Rotating before bounding: a cluster–Ising model on a star with three arms

Each site has a spin ½ with Pauli matrices X, Y, Z, and a string is a product of these. Enclose the lowest eigenvalue E₀ of
  (a) H = −X₁Z₂Z₃Z₄ − 3Z₁X₂ − Z₁X₃ − Z₁X₄ + 2Y₁Y₂ + 4Y₁Y₃ + 4Y₁Y₄
  (b) H = −X₁Z₂Z₃Z₄ − Z₁X₂ − Z₁X₃ − Z₁X₄ − X₁X₂ − X₁X₃ − X₁X₄

Bounds, including intermediate ones, are rounded outwards (lower ones down, upper ones up). Percentages come from the rounded numbers as printed.

(a) A sum Σ aP of mutually anticommuting strings squares to Σ a², so it is at least −√(Σ a²). Splitting the terms into such groups,
  −3Z₁X₂ + 4Y₁Y₃ ≥ −√(9 + 16) = −5
  2Y₁Y₂ − Z₁X₄ ≥ −√(4 + 1) = −√5
  −Z₁X₃ + 4Y₁Y₄ ≥ −√(1 + 16) = −√17
  −X₁Z₂Z₃Z₄ ≥ −1
and E₀ ≥ −6 − √5 − √17 ≥ −12.3592.

A unitary U = exp(iθG/2) keeps the spectrum but changes this bound, so G and θ can be chosen to improve it. A string P that anticommutes with G becomes U†PU = cP + i·sPG, where c = cos θ and s = sin θ. G = X₁X₂Y₃ with c = 0.6, s = 0.8 sends
  −3Z₁X₂ → −1.8Z₁X₂ + 2.4Y₁Y₃, −Z₁X₄ → −0.6Z₁X₄ + 0.8Y₁X₂Y₃X₄, 4Y₁Y₃ → 2.4Y₁Y₃ + 3.2Z₁X₂, 4Y₁Y₄ → 2.4Y₁Y₄ + 3.2Z₁X₂Y₃Y₄
and gives H′ = −X₁Z₂Z₃Z₄ + 1.4Z₁X₂ + 4.8Y₁Y₃ − Z₁X₃ − 0.6Z₁X₄ + 0.8Y₁X₂Y₃X₄ + 2Y₁Y₂ + 2.4Y₁Y₄ + 3.2Z₁X₂Y₃Y₄.

Grouping again,
  1.4Z₁X₂ + 0.8Y₁X₂Y₃X₄ + 2.4Y₁Y₄ ≥ −2.892
  2Y₁Y₂ − Z₁X₃ ≥ −2.237
  4.8Y₁Y₃ − 0.6Z₁X₄ + 3.2Z₁X₂Y₃Y₄ ≥ −5.8
  −X₁Z₂Z₃Z₄ ≥ −1
so E₀ ≥ −11.929.

For an upper bound, use the original H and start from the state with Y₁Y₂ = Y₁Y₃ = Y₁Y₄ = −1, X₁Z₂Z₃Z₄ = 1. Apply U in turn for
  G = X₁X₂Y₃, c₁ = 12/13, s₁ = 5/13
  G = X₁Y₂X₄, c₂ = 40/41, s₂ = 9/41
  G = X₁Y₂X₃, c₃ = 40/41, s₃ = 9/41
Only products of the fixed strings have nonzero means in the starting state, so ⟨X₁Z₂Z₃Z₄⟩ = 1, ⟨Z₁X₂⟩ = s₁ = 5/13, ⟨Z₁X₃⟩ = s₁s₂c₃ + c₂s₃ = 6480/21853, ⟨Z₁X₄⟩ = s₂c₃ + s₁c₂s₃ = 6480/21853, ⟨Y₁Y₂⟩ = −c₂c₃ + s₁s₂s₃ = −20395/21853, ⟨Y₁Y₃⟩ = −c₁c₂ = −480/533, ⟨Y₁Y₄⟩ = −c₁c₃ = −480/533. This gives ⟨H⟩ = −1 − 3·(5/13) − 6480/21853 − 6480/21853 + 2·(−20395/21853) + 4·(−480/533) + 4·(−480/533) ≤ −11.8179.

Hence −11.929 ≤ E₀ ≤ −11.8179, a gap of 0.94% of the trial energy's depth below the spectrum's mean (at 0). Numerically (uncertified) E₀ ≈ −11.8213, so the lower bound has 97% of the slack.

(b) Grouping the terms,
  −X₁X₂ − Z₁X₂ ≥ −√(1 + 1) = −√2
  −X₁X₃ − Z₁X₃ ≥ −√(1 + 1) = −√2
  −X₁X₄ − Z₁X₄ ≥ −√(1 + 1) = −√2
  −X₁Z₂Z₃Z₄ ≥ −1
and E₀ ≥ −1 − 3√2 ≥ −5.2427.

G = Y₁ with c = 0.6, s = −0.8 sends
  −X₁Z₂Z₃Z₄ → −0.6X₁Z₂Z₃Z₄ − 0.8Z₁Z₂Z₃Z₄, −Z₁X₂ → −0.6Z₁X₂ + 0.8X₁X₂, −Z₁X₃ → −0.6Z₁X₃ + 0.8X₁X₃, −Z₁X₄ → −0.6Z₁X₄ + 0.8X₁X₄, −X₁X₂ → −0.6X₁X₂ − 0.8Z₁X₂, −X₁X₃ → −0.6X₁X₃ − 0.8Z₁X₃, −X₁X₄ → −0.6X₁X₄ − 0.8Z₁X₄
and gives H′ = −0.6X₁Z₂Z₃Z₄ − 0.8Z₁Z₂Z₃Z₄ − 1.4Z₁X₂ + 0.2X₁X₂ − 1.4Z₁X₃ + 0.2X₁X₃ − 1.4Z₁X₄ + 0.2X₁X₄.

Grouping again,
  0.2X₁X₂ − 1.4Z₁X₂ ≥ −1.415
  0.2X₁X₃ − 1.4Z₁X₄ ≥ −1.415
  −1.4Z₁X₃ − 0.8Z₁Z₂Z₃Z₄ ≥ −1.613
  0.2X₁X₄ − 0.6X₁Z₂Z₃Z₄ ≥ −0.633
so E₀ ≥ −5.076.

For an upper bound, use the original H and start from the state with Z₁X₂ = Z₁X₃ = Z₁X₄ = X₁Z₂Z₃Z₄ = 1. Apply U for
  G = Y₁, c₁ = 4/5, s₁ = −3/5
Then ⟨X₁Z₂Z₃Z₄⟩ = ⟨Z₁X₂⟩ = ⟨Z₁X₃⟩ = ⟨Z₁X₄⟩ = c₁ = 4/5, ⟨X₁X₂⟩ = ⟨X₁X₃⟩ = ⟨X₁X₄⟩ = −s₁ = 3/5. This gives ⟨H⟩ = −4/5 − 4/5 − 4/5 − 4/5 − 3/5 − 3/5 − 3/5 = −5.

Hence −5.076 ≤ E₀ ≤ −5, a gap of 1.5% of the trial energy's depth below the spectrum's mean (at 0). Numerically E₀ ≈ −5.0000, so the lower bound has all of the slack.